Pairing of 8 active protons in orbits of a spherical Nilsson potential: quasi-spin bounds

Above a frozen core, the model keeps four levels (0f7/2, 0f5/2, 1p3/2, 1p1/2) at ε = 0, 3.4, 3.8, 5.3 MeV, with room for Ω = 4, 3, 2, 1 time-reversed pairs. All 8 protons are paired (seniority 0). With p_j pairs in level j, and S₊ = Σ S_j₊ creating a pair in any state,
H = 6.8 p₂ + 7.6 p₃ + 10.6 p₄ − G S₊S₋, G = 2.5 MeV.
Bound the lowest energy E in this sector.

After allowing for any numerical error, bounds are rounded outwards (lower ones down, upper ones up), and the terms that go into them to the safe side. Gaps come from the printed numbers, unless stated otherwise.

The levels are quasi-spins 2, 3/2, 1, 1/2, with S_j₊S_j₋ = p_j(Ω_j − p_j + 1). The Fermi sea p = (4, 0, 0, 0) gives E ≤ 0 − 2.5·(4·1) = −10. The total quasi-spin is ≤ 5, so its Casimir gives S₊S₋ ≤ 4·7 = 28 and E ≥ 0 − 2.5·28 = −70. The state φ that attains 28 fills each level to 2/5, and has energy (2/5)·46.2 − 70 ≤ −51.5.

Pair vibrations (RPA). Close the lowest level, with four pairs and energy 0. Let b = S_j₋/√Ω_j above and S_j₊/√Ω_j below. Then b†b is at most the number of excitations and [b, b†] ≤ 1, so Bogoliubov's sum of squares for true bosons, if stable, still bounds H from below. Give the bosons the coupling 0.36, and bound the other 2.14 of G by the Casimir. The modes solve
4/z + 3/(6.8 − z) + 2/(7.6 − z) + 1/(10.6 − z) = 1/0.36.
At z = 2.6 the left side is at most 1.53847 + 0.71429 + 0.40000 + 0.12500 < 1/0.36, so this chemical potential is stable, and the root below that is ≤ 2.6. Its shift from the closed level gives the zero-point energy, so E ≥ 0 − (2.6 − 0) − 2.14·28 ≥ −62.6.

Schur complement. The state φ draws 4 of 10 places without replacement, so its energy variance is (4·6/9)·[366.6/10 − (46.2/10)²] ≤ 40.85. Orthogonal to φ the quasi-spin is ≤ 4, so S₊S₋ ≤ 3·6 and H ≥ 0 − 2.5·18 = −45. The lower root of (−51.52 − E)(−45 − E) = 40.85 gives E ≥ −55.44.

Barta. No off-diagonal element of H is positive, so E is at least the least local energy Hψ/ψ of any ψ > 0. With the amplitude Π x_j^p_j on each placement of the 4 pairs, Hψ/ψ = Σ 2ε_j p_j − G[4 + (Σ p_j/x_j)(Σ (Ω_j − p_j) x_j)]. For x = 1, 0.755, 0.734, 0.662, the five lowest of the 20 fillings p and the highest are
(0, 1, 2, 1): 32.6 − 2.5·(4 + 5.5599·5.51) ≥ −53.99
(0, 3, 1, 0): 28 − 2.5·(4 + 5.336·5.396) ≥ −53.99
(0, 2, 1, 1): 31.8 − 2.5·(4 + 5.522·5.489) ≥ −53.98
(0, 2, 2, 0): 28.8 − 2.5·(4 + 5.3739·5.417) ≥ −53.98
(0, 3, 0, 1): 31 − 2.5·(4 + 5.4841·5.468) ≥ −53.97
(2, 0, 1, 1): 18.2 − 2.5·(4 + 4.872972·4.999) ≥ −52.70
So E ≥ −53.99.

Two-level pieces. Write H as a sum of three pieces, each with one step of the spectrum and a share of G, so that E is at least the sum of their minima. With q pairs above level k, a piece is tridiagonal in q, for two quasi-spins that Perron–Frobenius makes maximal.
k | piece | quasi-spins | q | lowest ≥
1 | 6.8 q − 1.925 S₊S₋ | 2, 3 | 0 to 4 | −39.143
2 | 0.8 q − 0.2 S₊S₋ | 7/2, 3/2 | 0 to 3 | −4.811
3 | 3 q − 0.375 S₊S₋ | 9/2, 1/2 | 0 to 1 | −9.751
Piece 1 has diagonal (−7.7, −16.3, −17.2, −10.4, 4.1) and off-diagonal −1.925·(√24, √60, √72, √48). Shifted by 39.143, its pivots are 31.4, 20.0, 10.8, 4.12, 0.037 > 0.
Piece 2 has diagonal (−3.2, −2.8, −1.6, 0.4) and off-diagonal −0.2·(√48, √60, 6). Shifted by 4.811, its pivots are 1.61, 0.819, 0.281, 0.092 > 0.
Piece 3 has diagonal (−9, −5.25) and off-diagonal −0.375·(√24). Shifted by 9.751, its pivots are 0.751, 0.0070 > 0.
Summing all three, E ≥ −53.71.

The projected BCS state (S₁₊ + 0.76 S₂₊ + 0.73 S₃₊ + 0.66 S₄₊)⁴|0⟩/4! has a squared norm of about 53.8, the t⁴ coefficient of (1 + t)⁴ (1 + 0.5776 t)³ (1 + 0.5329 t)² (1 + 0.4356 t). It has ⟨p⟩ ≈ 2.00, 1.05, 0.663, 0.284 and, from unrounded values, Σ 2ε_j⟨p_j⟩ ≤ 15.2139 and ⟨S₊S₋⟩ ≥ 27.34835, so E ≤ 15.2139 − 2.5·27.34835 ≤ −53.156. Barta's least and greatest local energies Hψ/ψ for a converged ψ > 0 (20 components, 20 ms) give −53.159 ≤ E ≤ −53.158, with ⟨p⟩ ≈ 2.00, 1.05, 0.669, 0.281. That upper bound is a gain of 43.158 MeV on the sea, of which this projected state misses 0.0046%.

The column G = 2.5 gives the gap from each lower bound above to −53.158, as a share of that gain. The other two use their own gains, and retuned, unrounded bounds.
method | G = 0.625 | G = 2.5 | G = 10 | time
Casimir | 385% | 39% | 8.1% | <1 ms
bosons | 143% | 22% | 4.8% | 70 ms
Schur | 271% | 5.3% | 0.040% | <1 ms
Barta | 60% | 1.9% | 0.088% | 20 ms
two-level pieces | 18% | 1.3% | 0.069% | 30 ms